The three lowest ¹P° levels of H⁻, with the repulsion screened at κ = 0.5

Two electrons move in continuous space around a fixed nucleus of charge 1. In atomic units,
H = p₁²/2 + p₂²/2 − 1/r₁ − 1/r₂ + exp(−0.5r₁₂)/r₁₂.
The ¹P° sector has L = 1, odd parity and symmetry in the positions of 1 and 2. Its continuum starts at E∞ = −0.5, the 1s energy of H. Enclose its lowest levels E₁ ≤ E₂ ≤ E₃, relative to the binding energies Bₖ = E∞ − Eₖ, taking the bound on E₄ from a homotopy.

Bounds and the final ranges are rounded outwards (lower ends down, upper ends up), but Ritz values along the path to the nearest. Gaps, shortfalls and margins come from the printed numbers, unless stated otherwise.

The start. Dropping exp(−0.5r₁₂)/r₁₂ leaves the hydrogenic H(0), whose lowest ¹P° levels are at least −0.62500 (1s2p), −0.55556 (1s3p), −0.53125 (1s4p), −0.52000 (1s5p), −0.51389 (1s6p), −0.51021 (1s7p), −0.50782 (1s8p), −0.50618 (1s9p) and −0.50500 (1s10p).

The homotopy. H(t) = H(0) + t × exp(−0.5r₁₂)/r₁₂ increases with t, so a lower bound on a level holds for all later t. Each step picks a t at which level j is still under the known bound ρ on level j + 1, and bounds level j by Temple's inequality, Eⱼ ≥ ⟨H⟩ − σ²/(ρ − ⟨H⟩), for a function of 161 terms with variance σ². It starts from H(0)'s level 6, and rounds each bound down:
t | known | ⟨H(t)⟩ | σ² | new
1 | E₆ ≥ −0.51021 | −0.512600 | 1.21e-7 | E₅ ≥ −0.51266
1 | E₅ ≥ −0.51266 | −0.517204 | 2.83e-6 | E₄ ≥ −0.51783
So the index falls from 6 to 4, and that level's Ritz value at t = 1 is −0.51780.

The lowest Ritz values along the path, in the homotopy's space of 161 terms:
t | E₁ | E₂ | E₃ | E₄ | E₅
0 | −0.62500 | −0.55556 | −0.53125 | −0.52000 | −0.51389
0.25 | −0.61247 | −0.55219 | −0.52986 | −0.51929 | −0.51348
0.5 | −0.60357 | −0.54953 | −0.52872 | −0.51870 | −0.51314
0.75 | −0.59702 | −0.54740 | −0.52778 | −0.51821 | −0.51285
1 | −0.59203 | −0.54569 | −0.52701 | −0.51780 | −0.51260

Temple and Lehmann. Take the bound on E₄ as ρ = −0.51783. No level lies between E₃ and ρ, so (H − E₃)(H + 0.51783) ≥ 0. Any ψ with ⟨H⟩ < −0.51783 and variance σ² then gives E₃ ≥ ⟨H⟩ − σ²/(−0.51783 − ⟨H⟩). Temple's bound uses the third Rayleigh–Ritz function, and Lehmann's the function that maximizes the right-hand side, among
ψ = [w₂P(Ω) + w₁P(Ω − 2)] exp(−r₁ − 0.13r₂) + [w₂P(Ω − 2) + w₁P(Ω − 3)] exp(−r₁ − 0.36r₂) + w₂P(Ω − 2) exp(−1.5r₁ − 1.5r₂) + (1 ↔ 2),
where wⱼ = xⱼ + iyⱼ, and each P(n) is any polynomial of degree n in r₁, r₂, r₁₂ (absent for n < 0). The table gives the Ritz upper bound, that function's variance, the two lower bounds, and the gap from Lehmann to Ritz.
Ω | terms | Ritz | σ² | Temple | Lehmann | gap/B₃ | seconds
1 | 4 | −0.044 | 0.0864 | – | – | – | 0.04
2 | 13 | −0.5251 | 0.00306 | −0.95 | −0.5285 | 0.13 | 0.2
3 | 33 | −0.52687 | 3.04e-4 | −0.561 | −0.52719 | 0.012 | 0.3
4 | 69 | −0.527001 | 4.51e-5 | −0.5320 | −0.527069 | 0.0025 | 0.5
5 | 126 | −0.527011 | 4.88e-6 | −0.52755 | −0.527056 | 0.0017 | 1
Up to Ω = 1 the Ritz value exceeds −0.51783, so no lower bound is given. At Ω = 2, by the unrounded values, Lehmann gives up about 0.0039 in ⟨H⟩ to cut σ² from 0.00306 to 2.48e-5. Interval arithmetic certifies −0.527056 ≤ E₃ ≤ −0.527011, and the upper bound gives the scale B₃ ≈ 0.02701.

A certificate of 12 terms:
ψ = (1 − 0.106r₂ + 0.00335r₂² − 0.0000251r₂³) w₂ exp(−r₁ − 0.13r₂) + (0.00105 − 0.000045r₂) w₁ exp(−r₁ − 0.13r₂) + (−0.958 − 0.151r₂) w₂ exp(−r₁ − 0.36r₂) + (−0.00608) w₁ exp(−r₁ − 0.36r₂) + (−0.0287 − 0.0319r₂ − 0.0334r₁) w₂ exp(−1.5r₁ − 1.5r₂) + (1 ↔ 2)
has ⟨H⟩ ≈ −0.521260 and σ² ≈ 2.033e-5. Subtracting 2.033e-5/0.00343 gives E₃ ≥ −0.52719, which is 0.0066 B₃ short of the upper bound. Refitting without each term in turn, with unrounded coefficients, multiplies the shortfall by 9.9, 12, 13, 7.8, 1.0, 1.0, 11, 5.6, 1.1, 1.1, 1.1, 1.1.

What mattered for E₃. With the space at Ω = 4 restricted in one way at a time, the unrounded bounds lie this far from the unrounded Ritz value at Ω = 5, in units of B₃:
restriction | terms | Ritz above | Lehmann below
full space | 69 | 3.8e-4 | 0.0021
without exp(−r₁ − 0.36r₂) | 55 | 0.032 | 0.017
without exp(−1.5r₁ − 1.5r₂) | 59 | 8.0e-4 | 0.0022
no r₁₂ in P | 36 | 0.0077 | 0.0024
even powers of r₁₂ in P | 46 | 0.0039 | 0.0024
P linear in r₁₂ | 56 | 6.1e-4 | 0.0022
P quadratic in r₁₂ | 65 | 3.8e-4 | 0.0021
only the factor w₂ | 55 | 5.0e-4 | 0.0021

Level 2. The lower bound on E₃, rounded down, now serves as ρ = −0.5271, with
ψ = [w₂P(Ω) + w₁P(Ω − 2)] exp(−r₁ − 0.48r₂) + w₂P(Ω − 2) exp(−1.5r₁ − 1.5r₂) + (1 ↔ 2).
Ω | terms | Ritz | σ² | Temple | Lehmann | gap/B₂ | seconds
1 | 4 | −0.440 | 0.0639 | – | – | – | 0.02
2 | 12 | −0.5363 | 0.00513 | −1.10 | −0.594 | 1.3 | 0.06
3 | 28 | −0.54431 | 9.41e-4 | −0.599 | −0.5492 | 0.11 | 0.1
4 | 55 | −0.54552 | 1.83e-4 | −0.5555 | −0.54593 | 0.0090 | 0.3
5 | 96 | −0.545676 | 2.36e-5 | −0.5470 | −0.545707 | 6.8e-4 | 0.7
6 | 154 | −0.5456917 | 2.38e-6 | −0.54582 | −0.5456945 | 6.1e-5 | 2
Up to Ω = 1 the Ritz value exceeds −0.5271, so no lower bound is given. So −0.5456945 ≤ E₂ ≤ −0.5456917, and the upper bound gives the scale B₂ ≈ 0.04569.

A certificate of 11 terms:
ψ = (1 + 0.38r₁₂ + 0.16r₂² − 0.091r₁r₂ + 0.089r₁r₁₂ − 0.049r₁₂² − 0.021r₂³ + 0.0055r₁r₂² − 0.0095r₂²r₁₂ + 0.0077r₂r₁₂² − 0.0053r₁r₁₂²) w₂ exp(−r₁ − 0.48r₂) + (1 ↔ 2)
has ⟨H⟩ ≈ −0.54243 and σ² ≈ 1.43e-4. Subtracting 1.43e-4/0.01533 gives E₂ ≥ −0.5518, which is 0.13 B₂ short of the upper bound. Refitted without each term in turn, the shortfall grows by factors of 5.2, 3.6, 6.9, 2.8, 2.8, 2.6, 7.5, 1.5, 1.4, 1.8, 1.6.

Where the slack in E₂ is. By quadrature, each range of the larger distance holds these shares of the Ritz function's probability and variance:
max(r₁, r₂) | probability at Ω = 5 | σ² at Ω = 2 | σ² at Ω = 5
below 0.5 | < 0.1% | 8.7% | 35.5%
0.5 to 3 | 1.8% | 64.6% | 33.6%
3 to 20 | 79.4% | 26.2% | 23.8%
20 to 40 | 18.8% | 0.5% | 7.1%
above 40 | < 0.1% | < 0.1% | < 0.1%

Level 1. The lower bound on E₂, rounded down, now serves as ρ = −0.5457, with
ψ = [w₂P(Ω) + w₁P(Ω − 2)] exp(−r₁ − 0.56r₂) + w₂P(Ω − 2) exp(−1.5r₁ − 1.5r₂) + (1 ↔ 2).
Ω | terms | Ritz | σ² | Temple | Lehmann | gap/B₁ | seconds
0 | 1 | −0.54642 | 0.0394 | −56 | −56 | 600 | 0.01
1 | 4 | −0.58952 | 0.00236 | −0.644 | −0.633 | 0.47 | 0.02
2 | 12 | −0.59193 | 1.66e-4 | −0.5956 | −0.5938 | 0.020 | 0.07
3 | 28 | −0.59202 | 1.44e-5 | −0.59234 | −0.59216 | 0.0015 | 0.2
4 | 55 | −0.5920317 | 5.39e-7 | −0.592044 | −0.5920404 | 9.5e-5 | 0.3
5 | 96 | −0.5920318 | 2.07e-7 | −0.5920363 | −0.5920339 | 2.3e-5 | 0.9
6 | 154 | −0.59203184 | 4.85e-8 | −0.5920329 | −0.59203229 | 4.9e-6 | 2
So −0.59203229 ≤ E₁ ≤ −0.59203184, and the upper bound gives the scale B₁ ≈ 0.09203.

A certificate of 10 terms:
ψ = (1 + 0.23r₂ + 0.46r₁₂ + 0.14r₂² − 0.12r₁r₂ + 0.11r₁r₁₂ − 0.056r₁₂² + 0.013r₁r₂r₁₂ − 0.012r₁r₁₂² + 0.0024r₁₂³) w₂ exp(−r₁ − 0.56r₂) + (1 ↔ 2)
has ⟨H⟩ ≈ −0.591965 and σ² ≈ 3.18e-5. Subtracting 3.18e-5/0.046265 gives E₁ ≥ −0.59266, which is 0.0068 B₁ short of the upper bound. Refitted without each term in turn, the shortfall grows by factors of 15, 1.9, 11, 19, 8.4, 7.0, 5.0, 2.9, 2.9, 2.5.

Uncertified moments of three trial functions for E₁, where a cusp is the mean logarithmic slope of ψ at contact:
function | Ritz, Ω = 2 | Lehmann, Ω = 2 | Ritz, Ω = 6
⟨r₁⟩ = ⟨r₂⟩ | 4.251 | 4.244 | 4.295
⟨r₁₂⟩ | 7.159 | 7.151 | 7.247
⟨1/r₁₂⟩ | 0.1688 | 0.1680 | 0.1680
cusp in r₁ (Kato's value: −1) | −0.9988 | −0.9986 | −1.000

What the starting level buys:
start at t = 0 | steps in t | E₄ ≥ | margin over E₃'s upper bound, in B₃
E₄ ≥ −0.52 | none | −0.52 | 0.26
E₅ ≥ −0.51389 | 1 | −0.51785 | 0.34
E₆ ≥ −0.51021 | 1, 1 | −0.51783 | 0.34
E₇ ≥ −0.50782 | 1, 1, 1 | −0.51783 | 0.34
E₈ ≥ −0.50618 | 1, 1, 1, 1 | −0.51783 | 0.34
E₉ ≥ −0.505 | 1, 1, 1, 1, 1 | −0.51783 | 0.34

What follows. One unit of energy is about 27.211 eV, and the approximate values come from the lower ends. The last 2 columns show how far each lower bound falls short of the best upper one, divided by that level's scale.
k | Bₖ | ≈ Bₖ in eV | H(0) | Lehmann
1 | 0.09203184 to 0.09203229 | 2.50 | 0.36 | 4.9e-6
2 | 0.0456917 to 0.0456945 | 1.24 | 0.22 | 6.1e-5
3 | 0.027011 to 0.027056 | 0.735 | 0.16 | 0.0017
The fourth ¹P° level is bound by at most 0.018.